A copper complex with 21 nuclei, in a field

An electron spin 1/2 has H = 200 Sᶻ + Σ A S·I (model values, MHz) with 8 × ¹H (I = 1/2, A = 40), 4 × ³¹P (I = 1/2, A = 20), 2 × ¹H (I = 1/2, A = 6), 4 × ³⁵Cl (I = 3/2, A = 5), 2 × ³¹P (I = 1/2, A = −30) and 1 × ⁶³Cu (I = 3/2, A = −60). Bound the lowest energy E at M = Sᶻ + Σ Iᶻ = −6, 0 and 5.

Bounds are rounded outwards (lower ones down, upper ones up), and the pieces' minima and the coefficients in Hψ/ψ are rounded down. Gains and percentages come from the printed bounds.

A star of bonds has no sign problem, so by Perron–Frobenius each group's total spin K is maximal in the lowest state, K = (4, 2, 1, 6, 1, 3/2). Give each a piece A S·K + βSᶻ − μm, with m = Sᶻ + Kᶻ. These sum to H − μM if Σβ = 200 + 5μ, and then E ≥ μM + the sum of their minima. Their lower Breit–Rabi levels are −A/4 − μm − ½√(A²(K+½)² + 2Aβm + β²), or AK/2 ± β/2 − μm in the stretched states m = ±(K+½). With μ = 0, β = (113, 60, 16, 11, 0, 0) gives E ≥ −148.573 − 54.245 − 11.905 − 22.359 − 15.000 − 45.000 = −297.082 at every M.

Barta's bound is E ≥ min Hψ/ψ for any ψ > 0, with the off-diagonal elements made negative. View a group as 2K qubits with n up, and take ψ = Π zⁿ. To the diagonal energy, flip-flops add −Σ|A|z(2K − n)/2 with the electron up, and −Σ|A|n/(2z) with it down.

M = −6. The basis state Sᶻ = −1/2, Kᶻ = (4, 0, −1, −6, −1, −3/2) gives E ≤ −(200 + 40×4 − 6×1 − 5×6 + 30×1 + 60×3/2)/2 = −222. With μ = −8 the minima are:
  A = 40, β = 102.3, at m = 5/2: −10 + 20 − ½√(180² + 20460 + 102.3²) ≥ −115.823
  A = 20, β = 65.8, at m = −1/2: −5 − 4 − ½√(50² − 1316 + 65.8²) ≥ −46.127
  A = 6, β = 1.6, at m = −3/2 (stretched): 3 − 0.8 − 12 ≥ −9.800
  A = 5, β = 35.6, at m = −11/2: −1.25 − 44 − ½√(32.5² − 1958 + 35.6²) ≥ −54.811
  A = −30, β = −18.4, at m = −3/2 (stretched): −15 + 9.2 − 12 ≥ −17.800
  A = −60, β = −26.9, at m = −2 (stretched): −45 + 13.45 − 16 ≥ −47.550
So E ≥ −115.823 − 46.127 − 9.800 − 54.811 − 17.800 − 47.550 + 48 = −243.911. With z = (1.5, 1, 0.18, 0.14, 1, 1), Hψ/ψ is at least:
  electron up, Σn = 9: −363.28 + 50n₁ + 20n₂ + 3.54n₃ + 2.85n₄, least at (0, 0, 0, 4, 2, 3): −351.88
  electron down, Σn = 10: −42 − 33.334n₁ − 20n₂ − 19.667n₃ − 20.358n₄, least at (8, 0, 0, 2, 0, 0): −349.388
So E ≥ −351.88 by Barta. Diagonalizing 1794 states certifies [−236.99, −236.98], with ⟨Kᶻ⟩ ≈ (3.20, 0.44, −0.97, −5.91, −0.95, −1.38).

M = 0. The basis state Sᶻ = −1/2, Kᶻ = (4, 2, 1, −4, −1, −3/2) gives E ≤ −(200 + 40×4 + 20×2 + 6×1 − 5×4 + 30×1 + 60×3/2)/2 = −253. With μ = −3 the minima are:
  A = 40, β = 72, at m = 7/2: −10 + 10.5 − ½√(180² + 20160 + 72²) ≥ −119.650
  A = 20, β = 45, at m = 3/2: −5 + 4.5 − ½√(50² + 2700 + 45²) ≥ −43.000
  A = 6, β = 19, at m = −1/2: −1.5 − 1.5 − ½√(9² − 114 + 19²) ≥ −12.056
  A = 5, β = 68, at m = −7/2: −1.25 − 10.5 − ½√(32.5² − 2380 + 68²) ≥ −40.474
  A = −30, β = −8, at m = −3/2 (stretched): −15 + 4 − 4.5 ≥ −15.500
  A = −60, β = −11, at m = −2 (stretched): −45 + 5.5 − 6 ≥ −45.500
So E ≥ −119.650 − 43.000 − 12.056 − 40.474 − 15.500 − 45.500 = −276.18. With z = (1.6, 1.6, 1.6, 1.6, 1, 1), Hψ/ψ is at least:
  electron up, Σn = 15: −455.6 + 52n₁ + 26n₂ + 7.8n₃ + 6.5n₄, least at (0, 0, 0, 10, 2, 3): −390.6
  electron down, Σn = 16: −42 − 32.5n₁ − 16.25n₂ − 4.875n₃ − 4.063n₄, least at (8, 4, 2, 2, 0, 0): −384.876
So E ≥ −390.6 by Barta. Diagonalizing 3090 states certifies [−263.10, −263.09], with ⟨Kᶻ⟩ ≈ (3.83, 1.91, 0.38, −3.24, −0.97, −1.44).

M = 5. The basis state Sᶻ = −1/2, Kᶻ = (4, 2, 1, 1, −1, −3/2) gives E ≤ −(200 + 40×4 + 20×2 + 6×1 + 5×1 + 30×1 + 60×3/2)/2 = −265.5. With μ = −2.2 the minima are:
  A = 40, β = 81, at m = 7/2: −10 + 7.7 − ½√(180² + 22680 + 81²) ≥ −126.439
  A = 20, β = 47, at m = 3/2: −5 + 3.3 − ½√(50² + 2820 + 47²) ≥ −45.085
  A = 6, β = 14, at m = 1/2: −1.5 + 1.1 − ½√(9² + 84 + 14²) ≥ −9.900
  A = 5, β = 61, at m = 1/2: −1.25 + 1.1 − ½√(32.5² + 305 + 61²) ≥ −35.795
  A = −30, β = −6, at m = −3/2 (stretched): −15 + 3 − 3.3 ≥ −15.300
  A = −60, β = −8, at m = −2 (stretched): −45 + 4 − 4.4 ≥ −45.400
So E ≥ −126.439 − 45.085 − 9.900 − 35.795 − 15.300 − 45.400 − 11 = −288.919. With z = (1.76, 2.12, 9.4, 11.5, 1, 1), Hψ/ψ is at least:
  electron up, Σn = 20: −845.8 + 55.2n₁ + 31.2n₂ + 31.2n₃ + 31.25n₄, least at (0, 4, 2, 9, 2, 3): −377.35
  electron down, Σn = 21: −42 − 31.364n₁ − 14.717n₂ − 3.32n₃ − 2.718n₄, least at (8, 4, 2, 7, 0, 0): −377.446
So E ≥ −377.446 by Barta. Diagonalizing 2133 states certifies [−275.25, −275.24], with ⟨Kᶻ⟩ ≈ (3.87, 1.94, 0.76, 1.33, −0.97, −1.45).

Each bound's distance from the upper end of E's enclosure, relative to that end's gain below the basis state. The last two bounds optimize a log ψ that is quadratic in the n's:
M | gain | pieces | Barta | quadratic, lower | quadratic, upper
−6 | 14.98 | 46% | 767% | −241.55 (31%) | −236.80 (1.2%)
0 | 10.09 | 130% | 1264% | −270.55 (74%) | −262.93 (1.6%)
5 | 9.74 | 140% | 1049% | −281.67 (66%) | −275.12 (1.2%)